Two-sided bounds on the four lowest S levels of charges −1/3, −2/3, +1 with masses 10, 1, ∞

Particles 1, 2 and 3 have charges −1/3, −2/3, +1 and masses 10, 1, ∞, and move in continuous space. With ħ = 1,
H = p₁²/20 + p₂²/2 − 1/(3r₁) − 2/(3r₂) + 2/(9r₁₂),
where r₁ and r₂ are measured from particle 3.
The S sector has L = 0 and even parity. Its continuum starts at E∞ = −5/9, the 1s energy of the pair (1, 3). Enclose its lowest levels E₁ ≤ E₂ ≤ E₃ ≤ E₄, relative to the binding energies Bₖ = E∞ − Eₖ.

Bounds and the final ranges are rounded outwards (lower ends down, upper ends up). Gaps, shortfalls and percentages in the text come from the printed numbers, unless stated otherwise.

Dropping the repulsion. Removing the positive term 2/(9r₁₂) lowers every level and leaves the hydrogenic energies −5/(9n₁²) − 2/(9n₂²), of which those with both particles above 1s lie in the continuum. So E₁ ≥ −0.77778 (1s1s), E₂ ≥ −0.61112 (1s2s), E₃ ≥ −0.58025 (1s3s), E₄ ≥ −0.56945 (1s4s) and E₅ ≥ −0.56445 (1s5s). Particle 1's orbital is named first. The radial functions begin 1s ∝ exp(−(10/3)r₁), 1s ∝ exp(−(2/3)r₂), 2s ∝ (1 − (1/3)r₂) exp(−(1/3)r₂), 3s ∝ (1 − (4/9)r₂ + 0.0329r₂²) exp(−(2/9)r₂) and 4s ∝ (1 − 0.5r₂ + (1/18)r₂² − 0.00154r₂³) exp(−(1/6)r₂).

Bazley's projection. Part of the repulsion can be put back: summed over the lowest j of these states, Cauchy–Schwarz gives 1/r₁₂ ≥ Σ |m⟩(D⁻¹)ₘₙ⟨n| with Dₘₙ = ⟨m|r₁₂|n⟩. For 1s1s, 1s2s, 1s3s and 1s4s,
D ≈ [2.31, −0.826, −0.359, −0.217; −0.826, 9.01, −2.77, −1.18; −0.359, −2.77, 20.3, −5.70; −0.217, −1.18, −5.70, 36.0],
(2/9)D⁻¹ ≈ [0.101, 0.0106, 0.00365, 0.00153; 0.0106, 0.0272, 0.00436, 0.00164; 0.00365, 0.00436, 0.0122, 0.00210; 0.00153, 0.00164, 0.00210, 0.00657],
whose diagonal keeps 72%, 75%, 75% and 72% of their mean repulsions 0.141, 0.0361, 0.0162 and 0.00914. Adding such a matrix, unrounded, to the j energies and diagonalizing gives the bounds below, for some of the j tried. States left out keep their energies, and are named in brackets where they set a bound.
j | up to | E₁ ≥ | E₂ ≥ | E₃ ≥ | E₄ ≥ | E₅ ≥
1 | 1s1s | −0.68148 | −0.61112 (1s2s) | −0.58025 (1s3s) | −0.56945 (1s4s) | −0.56445 (1s5s)
2 | 1s2s | −0.67911 | −0.58474 | −0.58025 (1s3s) | −0.56945 (1s4s) | −0.56445 (1s5s)
3 | 1s3s | −0.67851 | −0.58435 | −0.56945 (1s4s) | −0.56753 | −0.56445 (1s5s)
4 | 1s4s | −0.67828 | −0.58421 | −0.56784 | −0.56445 (1s5s) | −0.56173 (1s6s)
5 | 1s5s | −0.67815 | −0.58414 | −0.56782 | −0.56229 | −0.56173 (1s6s)
6 | 1s6s | −0.67809 | −0.58410 | −0.56780 | −0.56228 | −0.56010 (1s7s)
7 | 1s7s | −0.67804 | −0.58408 | −0.56779 | −0.56228 | −0.55979
16 | 1s16s | −0.67794 | −0.58402 | −0.56776 | −0.56227 | −0.55979

Temple and Lehmann. Take the bound on E₅ as ρ = −0.55979. No level lies between E₄ and ρ, so (H − E₄)(H + 0.55979) ≥ 0. Any ψ with ⟨H⟩ < −0.55979 and variance σ² then gives E₄ ≥ ⟨H⟩ − σ²/(−0.55979 − ⟨H⟩). Temple's bound uses the fourth Rayleigh–Ritz function, and Lehmann's the function that maximizes the right-hand side, among
ψ = P(Ω) exp(−3.333r₁ − 0.11r₂) + P(Ω − 1) exp(−3.333r₁ − 0.47r₂) + P(Ω − 2) exp(−3.333r₁ − 2.1r₂),
where each P(n) is any polynomial of degree n in r₁, r₂, r₁₂ (absent for n < 0). For φ = exp(−3.333r₁ − 0.11r₂), with θᵢ the angle at particle i,
Hφ/φ ≈ −0.56149 − 3.33e-5/r₁ − 0.557/r₂ + 2/(9r₁₂),
[H, r₁₂]φ/φ ≈ −1.1/r₁₂ + 0.3333 cos θ₁ + 0.11 cos θ₂,
so a factor 1 + 0.202r₁₂ cancels φ's pole at r₁₂ = 0. The table gives the Ritz upper bound, that function's variance, the two lower bounds, and the gap from Lehmann to Ritz.
Ω | terms | Ritz | σ² | Temple | Lehmann | gap/B₄ | seconds
1 | 5 | −0.0194 | 0.123 | – | – | – | 0.01
2 | 15 | −0.560075 | 0.00144 | −5.7 | −0.5669 | 1.1 | 0.02
3 | 34 | −0.561778 | 3.46e-6 | −0.5636 | −0.56215 | 0.060 | 0.04
4 | 65 | −0.5617796 | 2.60e-7 | −0.56192 | −0.561831 | 0.0083 | 0.1
5 | 111 | −0.56177966 | 3.06e-8 | −0.561796 | −0.5617875 | 0.0013 | 0.4
6 | 175 | −0.56177966 | 6.49e-9 | −0.5617830 | −0.5617815 | 3.0e-4 | 1
7 | 260 | −0.56177966 | 2.48e-9 | −0.5617810 | −0.56178031 | 1.0e-4 | 4
Up to Ω = 1 the Ritz value exceeds −0.55979, so no lower bound is given. Interval arithmetic certifies −0.56178031 ≤ E₄ ≤ −0.56177966, and the upper bound gives the scale B₄ ≈ 0.006224.

A certificate of 11 terms:
ψ = (1 − 0.236r₂ + 0.0157r₂² − 0.000843r₂²r₁₂ + 0.000833r₂r₁₂² − 0.000274r₁₂³) exp(−3.333r₁ − 0.11r₂) + (−0.553 − 0.199r₂ + 0.0692r₁₂ − 0.00749r₁₂²) exp(−3.333r₁ − 0.47r₂) + (0.0181r₁₂) exp(−3.333r₁ − 2.1r₂)
has ⟨H⟩ ≈ −0.561804 and σ² ≈ 1.56e-6. Subtracting 1.56e-6/0.002014 gives E₄ ≥ −0.56258, which is 0.13 B₄ short of the upper bound. Refitting without each term in turn, with unrounded coefficients, multiplies the shortfall by 3.8, 4.7, 5.4, 4.0, 1.9, 1.4, 1.9, 3.1, 2.6, 1.9, 1.2. With so few terms the bound is still weaker than Bazley's −0.56227.

What mattered for E₄. With the space at Ω = 5 restricted in one way at a time, the unrounded bounds lie this far from the unrounded Ritz value at Ω = 7, in units of B₄:
restriction | terms | Ritz above | Lehmann below
full space | 111 | 2.5e-7 | 0.0013
without exp(−3.333r₁ − 0.47r₂) | 76 | 3.2e-5 | 0.021
without exp(−3.333r₁ − 2.1r₂) | 91 | 4.1e-6 | 0.011
no r₁₂ in P | 46 | 0.0011 | 0.083
even powers of r₁₂ in P | 69 | 1.6e-4 | 0.081
P linear in r₁₂ | 77 | 7.4e-6 | 0.030
P quadratic in r₁₂ | 96 | 3.0e-7 | 0.0022
exact cusps for each exponential | 66 | 7.8e-6 | 0.0099

Level 3. The lower bound on E₄, rounded down, now serves as ρ = −0.56179, with
ψ = P(Ω) exp(−3.333r₁ − 0.19r₂) + P(Ω − 1) exp(−3.333r₁ − 1.1r₂) + P(Ω − 2) exp(−3.333r₁ − 5.9r₂). Its first term has Hφ/φ ≈ −0.57349 − 3.33e-5/r₁ − 0.477/r₂ + 2/(9r₁₂).
Ω | terms | Ritz | σ² | Temple | Lehmann | gap/B₃ | seconds
1 | 5 | −0.309 | 0.520 | – | – | – | 0.01
2 | 15 | −0.5653 | 0.00156 | −1.01 | −0.580 | 1.3 | 0.02
3 | 34 | −0.56657 | 1.745e-4 | −0.604 | −0.56693 | 0.032 | 0.05
4 | 65 | −0.566648 | 1.07e-5 | −0.5689 | −0.566669 | 0.0019 | 0.2
5 | 111 | −0.5666513 | 4.73e-7 | −0.566749 | −0.5666563 | 4.5e-4 | 0.6
6 | 175 | −0.56665139 | 2.90e-8 | −0.5666574 | −0.5666529 | 1.4e-4 | 2
7 | 260 | −0.56665140 | 6.46e-9 | −0.5666528 | −0.56665191 | 4.6e-5 | 4
Up to Ω = 1 the Ritz value exceeds −0.56179, so no lower bound is given. So −0.56665191 ≤ E₃ ≤ −0.56665140, and the upper bound gives the scale B₃ ≈ 0.01110.

A certificate of 10 terms:
ψ = (1 − 0.21r₂ − 0.0206r₂² + 0.00389r₂²r₁₂ − 0.00194r₂r₁₂²) exp(−3.333r₁ − 0.19r₂) + (0.651 + 0.319r₁₂ + 0.147r₁² + 0.185r₂r₁₂ − 0.0762r₁₂²) exp(−3.333r₁ − 1.1r₂)
has ⟨H⟩ ≈ −0.566545 and σ² ≈ 3.80e-6. Subtracting 3.80e-6/0.004755 gives E₃ ≥ −0.56735, which is 0.063 B₃ short of the upper bound. Refitted without each term in turn, the shortfall grows by factors of 8.3, 3.6, 4.3, 21, 21, 11, 9.1, 1.4, 3.1, 1.9.

Lehmann's bound on E₃ at Ω = 5, with other proved values of ρ, each rounded down, and its shortfall from the upper bound −0.56665140:
level that ρ bounds, and how | ρ | E₃ ≥ | shortfall/B₃
E₄, Bazley, j = 4 | −0.56445 | −0.5666625 | 0.0010
E₄, Bazley, j = 16 | −0.56227 | −0.5666569 | 5.0e-4
E₄, as above | −0.56179 | −0.5666563 | 4.4e-4
Lehmann's method can also skip a level. Bazley gives E₅ ≥ −0.55979, and if (H − E)(H + 0.55979) is negative on a two-dimensional space, then two levels lie in between, so E₃ > E. At Ω = 5 that gives E₃ ≥ −0.5666549, and cuts the shortfall from 4.4e-4 to 3.2e-4 B₃.

Level 2. The lower bound on E₃, rounded down, now serves as ρ = −0.5667, with
ψ = P(Ω) exp(−3.33r₁ − 0.38r₂) + P(Ω − 1) exp(−3.33r₁ − r₂) + P(Ω − 2) exp(−3.33r₁ − 2.7r₂). Its first term has Hφ/φ ≈ −0.626645 − 3.33e-4/r₁ − 0.287/r₂ + 2/(9r₁₂).
Ω | terms | Ritz | σ² | Temple | Lehmann | gap/B₂ | seconds
1 | 5 | −0.567069 | 0.0117 | −33 | −0.666 | 3.9 | 0.01
2 | 15 | −0.579624 | 0.00177 | −0.72 | −0.5837 | 0.16 | 0.02
3 | 34 | −0.580584 | 2.10e-4 | −0.596 | −0.58082 | 0.0094 | 0.06
4 | 65 | −0.580657 | 1.67e-5 | −0.5819 | −0.580678 | 8.4e-4 | 0.2
5 | 111 | −0.5806612 | 1.02e-6 | −0.580735 | −0.5806654 | 1.7e-4 | 0.6
6 | 175 | −0.5806614 | 7.34e-8 | −0.5806667 | −0.5806627 | 5.2e-5 | 2
7 | 260 | −0.58066143 | 1.33e-8 | −0.58066239 | −0.58066188 | 1.8e-5 | 4
At Ω = 2, by the unrounded values, Lehmann gives up about 6.4e-4 in ⟨H⟩ to cut σ² from 0.00177 to 5.77e-5. So −0.58066188 ≤ E₂ ≤ −0.58066143, and the upper bound gives the scale B₂ ≈ 0.02511.

A certificate of 9 terms:
ψ = (1 − 0.21r₂ + 0.019r₂² − 0.0066r₂³) exp(−3.33r₁ − 0.38r₂) + (−0.085r₂ + 0.2r₁₂ + 0.079r₁² + 0.089r₂r₁₂ − 0.046r₁₂²) exp(−3.33r₁ − r₂)
has ⟨H⟩ ≈ −0.580062 and σ² ≈ 2.027e-5. Subtracting 2.027e-5/0.013362 gives E₂ ≥ −0.58158, which is 0.037 B₂ short of the upper bound. Refitted without each term in turn, the shortfall grows by factors of 31, 5.7, 1.4, 13, 1.5, 15, 1.3, 2.6, 2.1.

Uncertified moments of three trial functions for E₂, where a cusp is the mean logarithmic slope of ψ at contact:
function | Ritz, Ω = 2 | Lehmann, Ω = 2 | Ritz, Ω = 7
⟨r₁⟩ | 0.4505 | 0.4504 | 0.4505
⟨r₂⟩ | 11.58 | 10.72 | 13.28
⟨r₁₂⟩ | 11.59 | 10.74 | 13.29
⟨1/r₁₂⟩ | 0.1258 | 0.1412 | 0.1112
cusp in r₁ (Kato's value: −10/3) | −3.331 | −3.333 | −3.333
cusp in r₂ (Kato's value: −2/3) | −1.215 | −0.6824 | −0.6656
cusp in r₁₂ (Kato's value: 0.2020) | 0.159 | 0.187 | 0.200

Level 1. The lower bound on E₂, rounded down, now serves as ρ = −0.5807, with
ψ = P(Ω) exp(−3.33r₁ − 0.9r₂) + P(Ω − 1) exp(−3.4r₁ − 0.67r₂) + P(Ω − 1) exp(−3.33r₁ − 1.4r₂) + P(Ω − 2) exp(−3.33r₁ − 2.1r₂). Its first term has Hφ/φ ≈ −0.959445 − 3.33e-4/r₁ + 7/(30r₂) + 2/(9r₁₂).
Ω | terms | Ritz | σ² | Temple | Lehmann | gap/B₁ | seconds
0 | 1 | −0.56 | 0.113 | – | – | – | 0.01
1 | 6 | −0.6569 | 0.00164 | −0.679 | −0.6652 | 0.081 | 0.01
2 | 19 | −0.657737 | 5.29e-5 | −0.65843 | −0.65810 | 0.0036 | 0.03
3 | 44 | −0.6577473 | 6.08e-6 | −0.657827 | −0.657785 | 3.7e-4 | 0.09
4 | 85 | −0.6577475 | 1.12e-6 | −0.657763 | −0.6577556 | 7.9e-5 | 0.3
5 | 146 | −0.6577476 | 3.02e-7 | −0.6577516 | −0.6577498 | 2.2e-5 | 0.9
6 | 231 | −0.65774762 | 1.10e-7 | −0.6577491 | −0.65774835 | 7.1e-6 | 3
Up to Ω = 0 the Ritz value exceeds −0.5807, so no lower bound is given. So −0.65774835 ≤ E₁ ≤ −0.65774762, and the upper bound gives the scale B₁ ≈ 0.1022.

A certificate of 8 terms:
ψ = (1 − 0.39r₁ − 0.0083r₂r₁₂²) exp(−3.33r₁ − 0.9r₂) + (0.25r₁ + 0.12r₁₂ + 0.058r₂²) exp(−3.4r₁ − 0.67r₂) + (−0.35 + 0.16r₁) exp(−3.33r₁ − 1.4r₂)
has ⟨H⟩ ≈ −0.65737 and σ² ≈ 2.14e-4. Subtracting 2.14e-4/0.07667 gives E₁ ≥ −0.6602, which is 0.024 B₁ short of the upper bound. Refitted without each term in turn, the shortfall grows by factors of 46, 1.6, 1.8, 2.0, 15, 12, 8.0, 1.3.

Where the slack in E₁ is. By quadrature, each range of the larger distance holds these shares of the Ritz function's probability and variance:
max(r₁, r₂) | probability at Ω = 4 | σ² at Ω = 1 | σ² at Ω = 4
below 0.1 | < 0.1% | 1.6% | 4.7%
0.1 to 0.7 | 2.4% | 38.2% | 61.2%
0.7 to 3 | 49.7% | 25.7% | 31.4%
3 to 8 | 45.5% | 32.6% | 2.6%
above 8 | 2.4% | 1.9% | 0.1%

Bazley's slack. At j = 16, with an eigenvector of about 0.993 1s1s − 0.11 1s2s − 0.032 1s3s − 0.015 1s4s + …, the bound E₁ ≥ −0.67794 falls short of the best upper bound by 0.20 B₁. By the unrounded bounds, adding the single state 2s2s recovers 0.0030% of the shortfall, 2p2p 0.21%, 2p3p 0.024% and 3p2p 0.034%. Adding 2s3s or 3s2s recovers under 0.001%. These gains needn't add, and these states together recover 0.33%.

What follows. Far out, particle 2 feels −4/(9r), so B = 0.0987654320…/ν² defines an effective quantum number ν. The last 3 columns show how far each lower bound falls short of the best upper one, divided by that level's scale.
k | Bₖ | ν | no repulsion | Bazley | Lehmann
1 | 0.10219206 to 0.10219280 | 0.983 to 0.984 | 1.2 | 0.20 | 7.1e-6
2 | 0.02510587 to 0.02510633 | 1.983 to 1.984 | 1.2 | 0.13 | 1.8e-5
3 | 0.01109584 to 0.01109636 | 2.983 to 2.984 | 1.2 | 0.10 | 4.6e-5
4 | 0.00622410 to 0.00622476 | 3.983 to 3.984 | 1.2 | 0.079 | 1.0e-4